Moment hierarchy for the spin-5/2 Heisenberg model on the columnar dimer square lattice, J = (−0.6, 0.2, 1)

Spins 5/2 sit on the infinite columnar dimer square lattice. Its 2D cell has two sites (A1, A2), and A2(−1,0) is A2 shifted by (−1,0) cells. Each cell's four bonds form three symmetry classes:
class 1, J₁ = −0.6: A1–A2 (making dimers)
class 2, J₂ = 0.2: A1–A2(−1,0) (making dimers)
class 3, J₃ = 1: A1–A1(0,1), A2–A2(0,1) (making chains)
H = Σ J Sᵢ·Sⱼ counts each bond once, with ħ = 1. Bound the ground-state energy per site, e.

Bounds and proved ranges are rounded outwards (lower ends down, upper ends up), and a tiny safety margin can shift even round values. Gaps and percentages come from the printed numbers.

Let c₁, c₂, c₃ be the means of ⟨S·S⟩ over each class. Then e = −0.3 c₁ + 0.1 c₂ + c₃. Adding angular momenta shows −c₁ ≥ −25/4 on a bond, 2c₃ ≥ −15 on a two-arm star (A1, A1(0,1), A1(0,−1)) and c₂ + 2c₃ ≥ −85/4 on a three-arm star (A1, A1(0,1), A1(0,−1), A2(−1,0)). Multiplying by 0.3, 0.4 and 0.1 and summing gives e ≥ −10.0000.

Any state bounds e from above. These repeat a unit along the given cell vectors, perhaps with commuting or disjoint gates on top, so that interval arithmetic can evaluate them on the infinite lattice.
optimized unit | repeated by | e ≤
four unentangled spins | (1,1) (0,2) | −8.75 + 10⁻⁶
four spins with 8 commuting gates exp(−iθSᶻSᶻ), one a bond, in local axes | (1,1) (0,2) | −9.2260
two 6-site clusters | (1,3) (1,−3) | −9.1805
two 6-site and one 4-site cluster joined by four 2-site gates | (2,−2) (1,3) | −9.2782

The matrix ⟨P†Q⟩ over any list of operators is positive semidefinite in every state. A ground state averaged over symmetries keeps its energy, so entries can be equated under translations and 4 point operations, and many vanish or coincide by spin symmetries and time reversal. Optimizing over the remaining entries, or moments, is a semidefinite program, whose dual certificate is verified in interval arithmetic. The list is centred on A1, with 1 included, and reach is the sum of an operator's sites' distances from the centre, in bonds. For example, with A1, A2, A2(−1,0) as sites 0 to 2, the matrix's real part, summed over components, includes
P \ Q | S₀ | S₁ | S₂ | iS₀×S₁ | iS₀×S₂
S₀ | 35/4 | c₁ | c₂ | −c₁ | −c₂
S₁ | c₁ | 35/4 | ⟨S₁·S₂⟩ | c₁ | 0
S₂ | c₂ | ⟨S₁·S₂⟩ | 35/4 | 0 | c₂
iS₀×S₁ | −c₁ | c₁ | 0 | 1225/16 − c₁ − ⟨(S₀·S₁)²⟩ | (35/4)⟨S₁·S₂⟩ − Re⟨(S₀·S₁)(S₀·S₂)⟩
iS₀×S₂ | −c₂ | 0 | c₂ | (35/4)⟨S₁·S₂⟩ − Re⟨(S₀·S₁)(S₀·S₂)⟩ | 1225/16 − c₂ − ⟨(S₀·S₂)²⟩

rung | operators added (how many) | moments | e ≥ | relative gap to −9.2782 | uncertified c₁, c₂, c₃ | seconds
1 | Sᵢ to reach 1 (5) | 7 | −12.2501 | 32% | 8.75, −8.75, −8.75 | <0.1
2 | Sᵢ to reach 4 (41) | 64 | −12.2501 | 32% | 8.75, −8.75, −8.75 | <0.1
3 | Sᵢ·Sⱼ on bonds to reach 5 (36) | 153 | −12.2501 | 32% | 8.75, −8.75, −8.75 | <0.1
4 | Sᵢ×Sⱼ on bonds to reach 5 (36) | 311 | −9.4617 | 2.0% | 5.98, −5.93, −7.07 | 0.2
5 | rank-2 SᵢSⱼ on bonds to reach 5 (36) | 311 | −9.4617 | 2.0% | 5.98, −5.93, −7.07 | 0.2
6 | products of spins two steps apart to reach 2 (42) | 667 | −9.4174 | 1.5% | 5.94, −5.90, −7.05 | 0.7
7 | three-spin products to reach 3 (72) | 1304 | −9.4029 | 1.3% | 5.93, −5.90, −7.03 | 2
8 | Sᵢ to reach 8 (145); Sᵢ·Sⱼ on bonds to reach 9 (100); Sᵢ×Sⱼ on bonds to reach 11 (144); rank-2 SᵢSⱼ on bonds to reach 9 (100); products of spins two steps apart to reach 6 (282); three-spin products to reach 5 (136) | 6950 | −9.3740 | 1.0% | 5.93, −5.85, −7.01 | 150
Rank 2 is the symmetric traceless part of the tensor product, and pairs two steps apart get all three products. Three-spin products live on connected triples, as Sᵢ(Sⱼ·Sₖ) and Sᵢ·(Sⱼ×Sₖ). The levels of a bond require −c₁ ≥ −6.25, but rungs 1, 2 and 3 have −8.75, −8.75 and −8.75. Rung 4 has −5.98.

Starting from rung 7's −9.4029, each group of operators is either dropped or extended by one shell, and the extensions' gains were used to choose rung 8:
operators | e ≥ if dropped | next reach (how many) | moments | e ≥ if extended
Sᵢ | −9.4488 | 5 (61) | 1549 | −9.3942
Sᵢ·Sⱼ on bonds | −9.4069 | 7 (64) | 1449 | −9.4028
Sᵢ×Sⱼ on bonds | −9.4445 | 7 (64) | 1592 | −9.3943
rank-2 SᵢSⱼ on bonds | −9.4029 | 7 (64) | 1737 | −9.4029
products of spins two steps apart | −9.4162 | 4 (138) | 1898 | −9.3999
three-spin products | −9.4174 | 4 (88) | 1526 | −9.4027
Dropping Sᵢ costs most, 0.0459 or 37% of that rung's gap.

Rung 8 raises the −10.0000 worked out above to −9.3740, with a separate certificate that isn't printed. So −9.3740 ≤ e ≤ −9.2782, which is 0.5282 to 0.6240 below the unentangled state's −8.75. Quantum Monte Carlo on 960 sites at temperature 1/20 gives an uncertified −9.3558 ± 0.0020, 19% of the way from the lower bound to the upper. Minimizing and maximizing a mean under rung 7 and e ≤ −9.2782 bounds it too.
symmetry-averaged mean | rung 8, uncertified | best trial state | proved range
c₁ | 5.928 | 5.786 | 5.200 to 6.231
c₂ | −5.855 | −5.751 | −6.783 to −4.096
c₃ | −7.010 | −6.967 | −7.178 to −6.772
S·S on A1–A2(0,1) (2 steps) | −6.055 | not run | −6.602 to −5.229
S·S on A1–A2(−1,1) (2 steps) | 5.675 | not run | 4.035 to 6.192
S·S on A1–A1(1,1) (3 steps) | 5.544 | not run | 3.646 to 6.169
S·S on A1–A2(0,2) (3 steps) | 5.775 | not run | not run
S·S on A1–A1(1,2) (4 steps) | −5.531 | not run | not run

At other values of J₂, rung 7 and a state with commuting gates, its repeating unit and angles chosen afresh for each row, give these bounds, beside the rung's uncertified means:
J₂ | e ≥ | e ≤ | relative gap | c₁ | c₂ | c₃ | S·S on A1–A2(0,1)
−0.4 | −9.9707 | −9.8108 | 1.6% | 5.97 | 5.88 | −7.00 | −6.11
−0.2 | −9.3911 | −9.2175 | 1.9% | 5.94 | 5.67 | −7.04 | −6.09
0 | −8.8767 | −8.6290 | 2.9% | 5.90 | −0.0001 | −7.11 | −6.08
0.4 | −10.0136 | −9.8433 | 1.7% | 5.94 | −6.28 | −6.98 | −6.07
0.6 | −10.6541 | −10.4776 | 1.7% | 5.93 | −6.52 | −6.92 | −6.05
1 | −11.9924 | −11.7878 | 1.7% | 5.88 | −6.84 | −6.81 | −5.98